Lower bounds from spin-reflection positivity for a star with 8 arms in the attractive Hubbard model

The nine sites have one orbital each, and the eight bonds are 1–2, 1–3, 1–4, 1–5, 1–6, 1–7, 1–8 and 1–9. The Hamiltonian is H = −t Σ hᵢⱼ + U Σ nᵢ↑nᵢ↓, where hᵢⱼ = Σσ (c†ᵢσ cⱼσ + h.c.) hops along a bond. Here t = 1 and U = −1, so energies are in units of t.

E(N) is the lowest energy of this finite lattice model with N electrons. We certify E(4) and its even neighbours.

Bounds are rounded outwards (lower ones down, upper ones up), unless marked ≈. Differences and percentages come from the printed numbers.

Every multiplet of 4 electrons has a state with two of each spin. Its amplitudes form a 36×36 matrix W, indexed by the up and down occupations a and b. H acts as L(W) = TW + WT + D∘W, where T is the one-body operator for two spinless fermions, ∘ multiplies entries and D(a, b) = −a·b. So D is minus a Gram matrix.

Replacing a Hermitian W by |W| can't raise that term and changes no other, so some lowest state has W₀ ⪰ 0 (Lieb). If W ≻ 0 and L(W) ⪰ eW, then E(4) tr(W₀W) = tr(W₀L(W)) ≥ e tr(W₀W). This matrix form of Barta's bound needs only 36×36 factorizations for 1,296 amplitudes. The one-electron levels are ±2.828 and 0 (seven times). W = 1 has L(W) = 2T − 2, so the lowest two give e ≈ 2×(−2.828) − 2 = −7.656. The best determinant found gives −6.86718 and a converged Lanczos vector −6.96848. Errors below are measured from the latter, as shares of the correlation energy between the two, 0.10130.

The matrix exp(−βT) is a number-projected BCS state, and multiplying its entries by exp(−gD), a Gutzwiller factor, keeps it positive. With tr W² = 1 and δ = 10⁻⁷ added to the diagonal, the largest e and the Rayleigh quotient bracket E(4) (a dash is below −100):

β | g = 0 | g = 0.05 | g = 0.1 | g = 0.2 | g = 0.3
0.3 | [−7.18, −5.1] | [−7.20, −5.0] | [−7.21, −4.9] | [−7.23, −4.7] | [−7.26, −4.5]
0.5 | [−7.09, −6.30] | [−7.09, −6.23] | [−7.09, −6.16] | [−7.12, −5.99] | [−7.14, −5.8]
0.7 | [−13.7, −6.76] | [−7.12, −6.73] | [−7.038, −6.69] | [−7.051, −6.59] | [−7.09, −6.45]
1.5 | [–, −6.947] | [−15.6, −6.9605] | [−9.1, −6.9658] | [−6.988, −6.950] | [−7.025, −6.899]
3 | [–, −6.938] | [−22, −6.954] | [−11.5, −6.9637] | [−6.981, −6.956] | [−7.020, −6.914]
10 | [–, −6.938] | [−22, −6.954] | [−11.6, −6.9636] | [−6.981, −6.956] | [−7.020, −6.914]

The best lower bound here, at β = 10 and g = 0.2, errs by 12%, and the best upper bound, at β = 1.5 and g = 0.1, by 2.6%. The latter state's own lower bound is worse than that of W = 1.

After 4 Lanczos steps, W's eigenvalues begin 0.377, 0.377, 0.377, 0.377 and 0.377. With δ = 10⁻⁷ it proves −6.96849 ≤ E(4) ≤ −6.96848, in <0.01 s. Other sectors go the same way.

N | size of W | free electrons | E(N) ≥ | E(N) ≤ | E(N) − E(N − 2)
2 | 9 | −5.656 | −5.9685 | −5.9684 | –
4 | 36 | −5.656 | −6.9685 | −6.9684 | [−1.0001, −0.9999]
6 | 84 | −5.656 | −7.9685 | −7.9684 | [−1.0001, −0.9999]
8 | 126 | −5.656 | −8.9685 | −8.9684 | [−1.0001, −0.9999]

So at N = 4 the next pair costs −0.0002 to 0.0002 more than the last, against 0.000 for free electrons.